Using the spin of an open shell in a 2-RDM bound: 5 electrons in 5 orbitals of the radical cation of triacetylene with its C5–C6 bond stretched to 1.45 Å

C₆H₂⁺, the radical cation of triacetylene (SMILES C#CC#CC#C, with its heavy atoms numbered from the left), with its C5–C6 bond stretched from 1.22 to 1.45 Å. Bond lengths in Å: C3–C4 1.24; C4–C5 1.33. We keep 5 electrons in 5 localized ROHF/6-31G orbitals of the doublet, and freeze the other 32. Filled in the mean field: 1 = σ(C5–C6), 2 = π(C3–C4–C5). Half filled: 3 = p(C6). Empty: 4 = σ*(C5–C6), 5 = π*(C4–C5–C6).

H = Σ h_pq E_pq + ½ Σ (pq|rs)(E_pq E_rs − δ_qr E_ps), where E_pq = a_p†a_q + b_p†b_q, and a and b annihilate up and down electrons. Our bounds are for this finite model, defined by these rounded integrals, with h_pq = h_qp, (pq|rs) = (qp|rs) = (rs|pq) and all others zero. All energies are in millihartree.
h11 = −2852, h22 = −1900, h33 = −1939, h44 = −1796, h55 = −1847, h14 = −39, h23 = −171, h25 = 177, h35 = 43
(11|11) = 705, (11|22) = 293, (11|33) = 459, (11|44) = 683, (11|55) = 469, (22|22) = 425, (22|33) = 243, (22|44) = 300, (22|55) = 373, (33|33) = 450, (33|44) = 472, (33|55) = 358, (44|44) = 708, (44|55) = 490, (55|55) = 487
(12|12) = 13, (13|13) = 51, (14|14) = 157, (15|15) = 30, (23|23) = 39, (24|24) = 8, (25|25) = 80, (34|34) = 30, (35|35) = 83, (45|45) = 41
(11|14) = 2, (11|23) = 85, (11|25) = −89, (11|35) = 23, (22|14) = 51, (22|23) = −37, (22|25) = 25, (22|35) = −71, (33|14) = −72, (33|23) = 59, (33|25) = −25, (33|35) = 86, (44|14) = −3, (44|23) = 85, (44|25) = −91, (44|35) = 33, (55|14) = 66, (55|23) = 39, (55|25) = −70, (55|35) = −39
(12|13) = 21, (12|15) = −14, (12|24) = 7, (12|34) = −2, (12|45) = −21, (13|15) = −8, (13|24) = 4, (13|34) = −24, (13|45) = −36, (14|23) = −5, (14|25) = −42, (14|35) = −81, (15|24) = −14, (15|34) = −18, (15|45) = 23, (23|25) = −43, (23|35) = 23, (24|34) = 8, (24|45) = −13, (25|35) = 12, (34|45) = 6

How cheaply can we narrow the window on the energy E of the lowest doublet, and how much comes from its spin alone? The variational 2-RDM (two-electron reduced density matrix) lower bound, or bootstrap, is a semidefinite program. Its unknowns are the one- and two-body moments (expectation values), and it minimizes ⟨H⟩ under conditions that the true state meets. The moments that it finds, the minimizer, need not be those of any state. They can be taken real, and averaged over spin rotations and the changes of orbitals' signs that leave H unchanged. For an open shell, averaging over rotations makes the program smaller but the bound weaker. We start with the sum rules ⟨N⟩ = 5, ⟨E_pq N⟩ = 5⟨E_pq⟩ and ⟨S²⟩ = ¾, and with ⟨O†O⟩ ≥ 0 for every O that removes two electrons (the P condition), adds two (Q) or moves one (G). Our plan from the start is to take the state with Sz = S in place of the average over rotations. In the first step we compare that with some cheap conditions, and then we set a target for the gap. At each later step we try further conditions, going on to larger ones, up to a limit, if none gains much. We shortlist them by their results, and from that list keep the cheapest that meets the target, or else the cheapest that gains at least three quarters as much as the best.

For orbital 1, say, α1 = a1†a1, β1 = b1†b1, α1′ = 1 − α1, n1 = E11, m1 = 2 − n1, S1 is its spin, and z1 and s1 project on zero and single occupation. A configuration lists the number of electrons in each orbital. The upper bound comes from a trial state, here the lowest doublet eigenvector, at −7888.089. Its main configurations, with their weights rounded down, are 22100 95.5%, 21200 1.0%, 21101 0.92%, 20102 0.81%, 02120 0.44%, 20201 0.41%. Numbers are computed in floating point unless they are called proved. Proved bounds are rounded outwards. Unproved energies and gains can be off by 1 in their last digit, as we round them so that they add up. Working uses the printed numbers, an expectation value given without working uses the unrounded moments, and a 0 may be a small number rounded.

Step 1. P, Q and G give −7895.939, which leaves a gap of 7.850. We show a few of the moments, rounded, in units of 10⁻⁴. We mostly pick ones that differ a lot from the trial state's, or that a test below depends on.
moment | meaning | trial state | minimizer
z1 | σ(C5–C6) empty | 49 | 80
m1m2 | holes in σ(C5–C6) times holes in π(C3–C4–C5) | 27 | 176
m2n4 | holes in π(C3–C4–C5) times electrons in σ*(C5–C6) | 29 | 155
S1·S2 | spin correlation of σ(C5–C6) and π(C3–C4–C5) | −10 | −31
S2·S3 | spin correlation of π(C3–C4–C5) and p(C6) | −10 | 17
S2·S4 | spin correlation of π(C3–C4–C5) and σ*(C5–C6) | 4 | 29
E41E53 | electrons from σ(C5–C6) to σ*(C5–C6) and from p(C6) to π*(C4–C5–C6) | 860 | 1130
Against the trial state, the minimizer changes the terms of H that move no electrons by +9.00. Among the others, it saves most on moving two electrons from σ(C5–C6) and p(C6) to σ*(C5–C6) and π*(C4–C5–C6) (−5.23), then a pair from σ(C5–C6) to σ*(C5–C6) (−2.10), then a pair from π(C3–C4–C5) to π*(C4–C5–C6) (−1.99).

In this step we search separately for inequalities that involve the total spin, and reserve up to two numbered tests for them, even if other kinds of test promise more. To find the other numbered tests, we scan thousands of simple inequalities and equations at the minimizer, and pick a few that it breaks, favouring short ones with a large estimated gain. For contrast, we sometimes add one that it meets.

(1) While π(C3–C4–C5) holds one electron, the other orbitals have spin 0 or 1, to make ½ in all. Then S2·S = ½(S² + S2² − (S − S2)²) is ¾ or −¼. So S2·S ≤ ¾ s2.
⟨S2·S⟩ = ⟨¾ s2 + S1·S2 + S2·S3 + S2·S4 + S2·S5⟩ = ¾(228) + (−31) + 17 + 29 + (−1) = 185
⟨¾ s2 − S2·S⟩ = ¾(228) − 185 = −14, which is impossible. The trial state gives 14.1. Mixing in 14/28.1 ≈ 50% of the trial state would repair it, so alone it can close at most that much of the gap.

(2) Let T = S1 + S2, the spin of σ(C5–C6) and π(C3–C4–C5), and R = S − T. They must couple to spin ½, so T·S = ½(S² + T² − R²) is 0 if T² = 0, and otherwise has these ranges: T² = ¾, −¼ to ¾; T² = 2, −½ to 1. So T² − T·S ≥ 0.
⟨T·R⟩ = ⟨S1·S3 + S1·S4 + S1·S5 + S2·S3 + S2·S4 + S2·S5⟩ = −10 + (−45) + 27 + 17 + 29 + (−1) = 17
With T·S = T² + T·R, ⟨T² − T·S⟩ = ⟨−T·R⟩ = −17, which is impossible. The trial state gives 30. So alone it can close at most 17/47 ≈ 36% of the gap.

(3) The spin of σ(C5–C6) can't pair fully with π(C3–C4–C5) and σ*(C5–C6) at once. They have spin j ≤ 1, and its product with a spin ½ is at least −(j + 1)/2. So S1·(S2 + S4) ≥ −s1.
⟨s1 + S1·S2 + S1·S4⟩ = 52 + (−31) + (−45) = −24, which is impossible. The trial state gives 26.5.

Erdahl's T2 condition is ⟨O†O + OO†⟩ ≥ 0 for any sum O of products of a creator followed by two annihilators. The three-body terms cancel. Three sets in braces give the orbitals for each of O's three factors. We can ask that a few orbitals have a positive reduced density matrix, with only the electron numbers and spins that the other orbitals can complete. Its higher moments are new unknowns, shared with any other condition on those orbitals.
A condition's cost is its number of Lagrange multipliers: one for an equation or inequality, and r(r + 1)/2 for each spin block with r rows, which makes 1000 for P, Q and G. Its least eigenvalue is that of its matrix at the current minimizer, in the moments' units, with a row for each distinct product of operators. Its gain is the rise in the bound when we add it and solve again. A density matrix has a row for each allowed state. Higher moments are chosen to make the least eigenvalue as large as possible, even where kept conditions share them.
Instead of averaging over rotations, we can take the member |ψ⟩ of the multiplet with Sz = S. Its up and down moments are then separate unknowns, the sum rules say that N↑ − 3, N↓ − 2 and S₊ = Σ a_p†b_p annihilate it, and each block has one change in Sz instead of one spin.
To search for good orbitals for a type of condition, we estimate the gains of many choices, solve with up to three of the most promising, and list the best. Other candidates may just take the orbitals of a numbered test. In all we solve with 12 conditions, and list 9.
condition | cost | least eigenvalue | gain
(1) alone | 1 | – | 0.044
(2) alone | 1 | – | 0.066
(1) for every choice of orbitals | 5 | – | 0.044
(3) for every choice of orbitals | 30 | – | 0.192
density matrix of {2,3,5} | 103 | −6.5 | 1.488
density matrix of {1,2,4} | 103 | −2.3 | 0.470
T2 on {1,4}†{3,5}{2,3,5} | 157 | −48 | 1.747
density matrices of {1,3,4} and {2,3,5} | 206 | −6.5 | 2.686
P, Q and G for Sz = S | 2795 | – | 5.813
Taking Sz = S gains most in this table, but we put a low cap on the others' cost. Adding all of T1 instead, as defined below, would gain 6.844 at a cost of 875. As planned, we take Sz = S from now on, and the gap falls to 2.037. We set a target of 0.3.

Step 2.
moment | meaning | trial state | minimizer
m1m2 | holes in σ(C5–C6) times holes in π(C3–C4–C5) | 27 | 86
m2n5 | holes in π(C3–C4–C5) times electrons in π*(C4–C5–C6) | 538 | 610
α2 − β2 | spin density of π(C3–C4–C5) | 202 | 229
α3 − β3 | spin density of p(C6) | 9691 | 9660
E41² | a pair from σ(C5–C6) to σ*(C5–C6) | −1346 | −1421

T1 is like T2, but for products of three annihilators. The negative eigenvalues of the whole T1 matrix, over spin orbitals, add up to −353 in those units, with most weight on products of the orbitals 125 (12%), 134 (12%), 145 (9%) and 235 (7%). Those of T2 add up to −1665, led by 4†25 (5%), 5†14 (4%), 2†14 (4%) and 1†14 (4%).

(4) In a doublet, the spins of π(C3–C4–C5) and p(C6) are correlated equally along every axis, since 3 S2z S3z − S2·S3 has spin 2, which can't couple ½ to ½.
⟨3 S2z S3z − S2·S3⟩ = ⟨−½ α2′α3 + ½ β2′α3 + ½ α2′β3 + a2†b3†b2a3 − ½ β2′β3⟩ = −½(143) + ½(289) + ½(43) + 10 − ½(227) = −9, which is impossible.

(5) X = β2′ + α4 − α1′ − β5 takes integer values, so X(X − 1) ≥ 0.
⟨½X(X − 1)⟩ = ⟨α1′ + β5 − α1′β2′ − α1′α4 + α1′β5 + β2′α4 − β2′β5 − α4β5⟩ = 82 + 152 − 33 − 80 + 23 + 30 − 151 − 29 = −6, which is impossible. The trial state gives 8.6. So alone it can close at most 6/14.6 ≈ 41% of the gap.

T2′ extends T2 by letting each of its two squares add its own single annihilators, on any of the same orbitals, to O. Braces limit O to some orbitals. Spin-resolved P, Q and G count only the part of O|ψ⟩ whose spin equals its Sz = M ≥ 0. With O′ = [S₊, O] and O″ = [S₊, O′], its squared norm is ⟨O†O⟩ − ⟨O′†O′⟩/(2M + 2) + ⟨O″†O″⟩/(2(2M + 2)(2M + 3)). The quadrupole sum rules say that all two-body operators of spin 2 have zero expectation in a doublet.
We solve with 22 conditions, and list 12. From a long list like this one we also drop some at random, but never the best of all.
condition | cost | least eigenvalue | gain
(5) alone | 1 | – | 0.021
T1 on {1,4} | 6 | −2.0 | 0.004
(5) for every choice of orbitals | 30 | – | 0.023
T1 on {1}{4}{3,5} | 48 | −9.4 | 0.128
quadrupole sum rules | 55 | – | 0.232
T1 on {1,4,5} | 92 | −8.3 | 0.180
T2′ on {3}†{1,4}{1,4} | 134 | −4.3 | 0.025
T2′ on {3,5}†{1,4}{1,4} | 348 | −11 | 0.183
spin-resolved Q | 380 | −7.2 | 0.037
spin-resolved P | 380 | −10 | 0.065
T1 on {4}{1,4,5}{1,2,3,5} | 492 | −16 | 0.830
spin-resolved G | 1600 | −19 | 0.323
We keep T1 on {4}{1,4,5}{1,2,3,5}, and the gap falls to 1.207.

Step 3. The unit is now 10⁻⁵.
moment | meaning | trial state | minimizer
m2n4 | holes in π(C3–C4–C5) times electrons in σ*(C5–C6) | 286 | 638
m2n5 | holes in π(C3–C4–C5) times electrons in π*(C4–C5–C6) | 5383 | 5814
α2 − β2 | spin density of π(C3–C4–C5) | 2019 | 2204
α3 − β3 | spin density of p(C6) | 96905 | 96609
E51E43 | electrons from σ(C5–C6) to π*(C4–C5–C6) and from p(C6) to σ*(C5–C6) | −1796 | −938

The negative eigenvalues of T1 add up to −2169, led by 125 (16%), 334 (8%), 124 (7%) and 234 (7%). Those of T2 add up to −9784, led by 4†25 (5%), 5†14 (4%), 5†34 (4%) and 4†14 (4%).

(6) In a doublet, the spins of π(C3–C4–C5) and π*(C4–C5–C6) are correlated equally along every axis, since 3 S2z S5z − S2·S5 has spin 2, which can't couple ½ to ½.
⟨3 S2z S5z − S2·S5⟩ = ⟨−½ α2′α5 + ½ β2′α5 + ½ α2′β5 + a2†b5†b2a5 − ½ β2′β5⟩ = −½(1397) + ½(2011) + ½(916) + (−45) − ½(1490) = −25, which is impossible.

(7) An orbital that is empty or doubly occupied acts as a spin ½ (Anderson's pseudospin), which adding a pair flips. W = ¼[(n1 − 1)(n3 − 1) − (E13² + E31²)] is a product of the pseudospins of σ(C5–C6) and p(C6). It is ¼ or −¾ if neither is singly occupied, and otherwise 0. So W ≤ ¼(1 − s3).
⟨¼(1 − s3) − W⟩ = ⟨½ − ¼ α1′ − ¼ β1′ − ½ α3 − ½ β3 + ¼ α1′α3 + ¼ β1′α3 + ¼ α1′β3 + ¼ β1′β3 + ½ α3β3 + a3†b3†b1a1⟩ = 50000 − ¼(761) − ¼(1046) − ½(98906) − ½(2297) + ¼(602) + ¼(602) + ¼(79) + ¼(220) + ½(1564) + (−26) = 78.5, so it holds. The trial state gives 139.

(8) This tests the amplitude for moving an electron from p(C6) to π*(C4–C5–C6) with the T1 operators u = b1a2b4, v = a2b2b5, w = a2b2b3 and x = a1b1b5, writing (u,v) for ⟨u†v + vu†⟩.
(u,u) = ⟨β1α2β4 + β1′α2′β4′⟩ = ⟨β4 + β1′α2′ − β1′β4 − α2′β4⟩ = 846 + 136 − 840 − 120 = 22
(v,v) = ⟨α2β2β5 + α2′β2′β5′⟩ = ⟨β5 + α2′β2′ − α2′β5 − β2′β5⟩ = 1508 + 1319 − 916 − 1490 = 421
(w,w) = ⟨α2β2β3 + α2′β2′β3′⟩ = ⟨β3 + α2′β2′ − α2′β3 − β2′β3⟩ = 2297 + 1319 − 418 − 2187 = 1011
(x,x) = ⟨α1β1β5 + α1′β1′β5′⟩ = ⟨β5 + α1′β1′ − α1′β5 − β1′β5⟩ = 1508 + 554 − 182 − 208 = 1672
(u,v) = ⟨−b2†b5†b4b1⟩ = −10
(u,w) = ⟨−b1†b4†b3b2⟩ = −26
(u,x) = ⟨−a1†b5†b4a2⟩ = −214
(v,w) = ⟨b5†b3 − b5†b3α2′ − b5†b3β2′⟩ = −1068 − (−614) − (−1111) = 657
(v,x) = ⟨a2†b2†b1a1⟩ = 238
(w,x) = 0
For O = 5u − 5v + 3w + x, (O,O) = 25(22) + 25(421) + 9(1011) + 1672 − 50(−10) + 30(−26) + 10(−214) − 30(657) − 10(238) + 6(0) = −2664, which is impossible. The trial state gives 1645.

We solve with 17 conditions, and list 12.
condition | cost | least eigenvalue | gain
(8) with any coefficients | 10 | −49 | 0.055
(7) for every choice of orbitals | 20 | – | 0.000
density matrix of {1,2} | 26 | – | 0.000
quadrupole sum rules | 55 | – | 0.116
T1 on {2,3,5} | 92 | −56 | 0.056
T2′ on {1,2} | 216 | 155 | 0.000
T1 on {1,2}{1,2}{3,4,5} | 252 | −64 | 0.135
spin-resolved Q | 380 | −23 | 0.024
spin-resolved P | 380 | −28 | 0.033
T2′ on {1}†{3,5}{2,3,5} | 392 | −52 | 0.020
T1 on {1,4}{2,3}{2,5} | 462 | −139 | 0.467
spin-resolved G | 1600 | −56 | 0.195
We keep T1 on {1,4}{2,3}{2,5}, and the gap falls to 0.740.

Step 4.
moment | meaning | trial state | minimizer
m1m2 | holes in σ(C5–C6) times holes in π(C3–C4–C5) | 269 | 610
m2n5 | holes in π(C3–C4–C5) times electrons in π*(C4–C5–C6) | 5383 | 5807
α2 − β2 | spin density of π(C3–C4–C5) | 2019 | 2232
α3 − β3 | spin density of p(C6) | 96905 | 96588
E53 | an electron from p(C6) to π*(C4–C5–C6) | −2538 | −2591
Against the trial state, the minimizer changes the terms of H that move no electrons by +2.11. Among the others, it saves most on moving an electron from p(C6) to π*(C4–C5–C6) (−0.65), then a pair from σ(C5–C6) to σ*(C5–C6) (−0.54), then two electrons from σ(C5–C6) and p(C6) to σ*(C5–C6) and π*(C4–C5–C6) (−0.30).

The negative eigenvalues of T1 add up to −1309, led by 134 (9%), 235 (8%), 114 (8%) and 255 (7%). Those of T2 add up to −5428, led by 5†14 (5%), 4†14 (4%), 2†14 (4%) and 1†25 (4%).

(9) In a doublet, the spins of p(C6) and π*(C4–C5–C6) are correlated equally along every axis, since S3·S5 − 3 S3z S5z has spin 2, which can't couple ½ to ½.
⟨S3·S5 − 3 S3z S5z⟩ = ⟨−½ α3α5 + ½ β3α5 + ½ α3β5 − a3†b5†b3a5 − ½ β3β5⟩ = −½(1411) + ½(1113) + ½(1383) − 517 − ½(72) = −10.5, which is impossible.

(10) This tests the amplitude for moving an electron from p(C6) to π*(C4–C5–C6) with the T1 operators u = b2a3b5, v = b2a5b5 and w = a1b2b4.
(u,u) = ⟨β2α3β5 + β2′α3′β5′⟩ = ⟨β2′ − β2′α3 − β2′β5 + α3β5⟩ = 3639 − 2908 − 1493 + 1383 = 621
(v,v) = ⟨β2α5β5 + β2′α5′β5′⟩ = ⟨β2′ − β2′α5 − β2′β5 + α5β5⟩ = 3639 − 2042 − 1493 + 964 = 1068
(w,w) = ⟨α1β2β4 + α1′β2′β4′⟩ = ⟨β4 + α1′β2′ − α1′β4 − β2′β4⟩ = 840 + 243 − 514 − 150 = 419
(u,v) = ⟨−a5†a3β2′ + a5†a3β5⟩ = −(−693) + 149 = 842
(u,w) = ⟨−a3†b5†b4a1⟩ = −127
(v,w) = ⟨−a5†b5†b4a1⟩ = 37
For O = 4u − 3v + w, (O,O) = 16(621) + 9(1068) + 419 − 24(842) + 8(−127) − 6(37) = −1479, which is impossible. The trial state gives 681.

We solve with 18 conditions, and list 12.
condition | cost | least eigenvalue | gain
(10) with any coefficients | 6 | −59 | 0.061
density matrix of {1,2} | 26 | – | 0.000
quadrupole sum rules | 55 | – | 0.067
T1 on {2,3,5} | 92 | −47 | 0.038
T1 on {2}{4,5}{1,3,5} | 302 | −63 | 0.084
spin-resolved P | 380 | −13 | 0.015
spin-resolved Q | 380 | −12 | 0.006
T1 on {1,4}{1,3,4}{3,4,5} | 440 | −75 | 0.119
T2 on {1,4}†{2,5}{2,3,5} | 548 | −73 | 0.093
T1 on {1,3,4,5} | 620 | −98 | 0.209
density matrices of {1,2,3}, {1,2,4}, {1,4,5} and {2,3,5} | 820 | – | 0.149
spin-resolved G | 1600 | −33 | 0.104
We keep T1 on {1,3,4,5}, and the gap falls to 0.531.

Step 5. The unit is now 10⁻⁴.
moment | meaning | trial state | minimizer
m2 | holes in π(C3–C4–C5) | 471 | 493
m1m2 | holes in σ(C5–C6) times holes in π(C3–C4–C5) | 27 | 49
α2 − β2 | spin density of π(C3–C4–C5) | 202 | 217
α3 − β3 | spin density of p(C6) | 9691 | 9670
E53 | an electron from p(C6) to π*(C4–C5–C6) | −254 | −261

The negative eigenvalues of T1 add up to −75, led by 255 (9%), 245 (8%), 134 (8%) and 235 (7%). Those of T2 add up to −327, led by 5†14 (5%), 2†14 (5%), 1†25 (4%) and 4†14 (4%).

We solve with 17 conditions, and list 12.
condition | cost | least eigenvalue | gain
quadrupole sum rules | 55 | – | 0.027
T1 on {2,3,5} | 92 | −2.5 | 0.014
density matrix of {2,3,5} | 205 | – | 0.047
T2′ on {1,2} | 216 | 13 | 0.000
spin-resolved Q | 380 | −0.86 | 0.004
spin-resolved P | 380 | −0.71 | 0.010
density matrices of {1,2,3}, {1,2,4}, {1,4,5} and {2,3,5} | 820 | – | 0.086
T1 on {3,5}{1,2,3}{1,3,4} | 1212 | −4.4 | 0.114
spin-resolved G | 1600 | −1.9 | 0.039
T2′ on {1,2,4} | 1896 | −2.1 | 0.010
T2′ on {1,2,3,4,5}†{4}{1,2,4} | 2180 | −2.9 | 0.017
all of T1 | 2660 | −7.1 | 0.346
We keep all of T1, and the gap falls to 0.185.

That meets the target. All three spin-resolved conditions and the quadrupole sum rules, in place of our additions, would leave 1.463. Leaving out each addition in turn would lose 0.000, 0.000, 0.000 and 0.346. So T1 on {1,3,4,5}, the costliest that the target can spare, could now be dropped, which would save 620 and leave a gap of 0.185. For comparison, P, Q and G for Sz = S would leave 0.018 with all of T2′ at a cost of 36960.

For the conditions that we kept, the Lagrange multipliers write H as a constant plus terms with nonnegative expectation values (a sum-of-squares certificate, too long to print). Rounding them and the trial state, checking in exact arithmetic and rounding the result outwards proves −7888.274 ≤ E ≤ −7888.088.
Evaluating the certificate in the trial state shows where the remaining gap is, rounded so as to add up: 0.007 in P, 0.005 in Q, 0.147 in G and 0.026 in all of T1. The other conditions have under 0.001 each.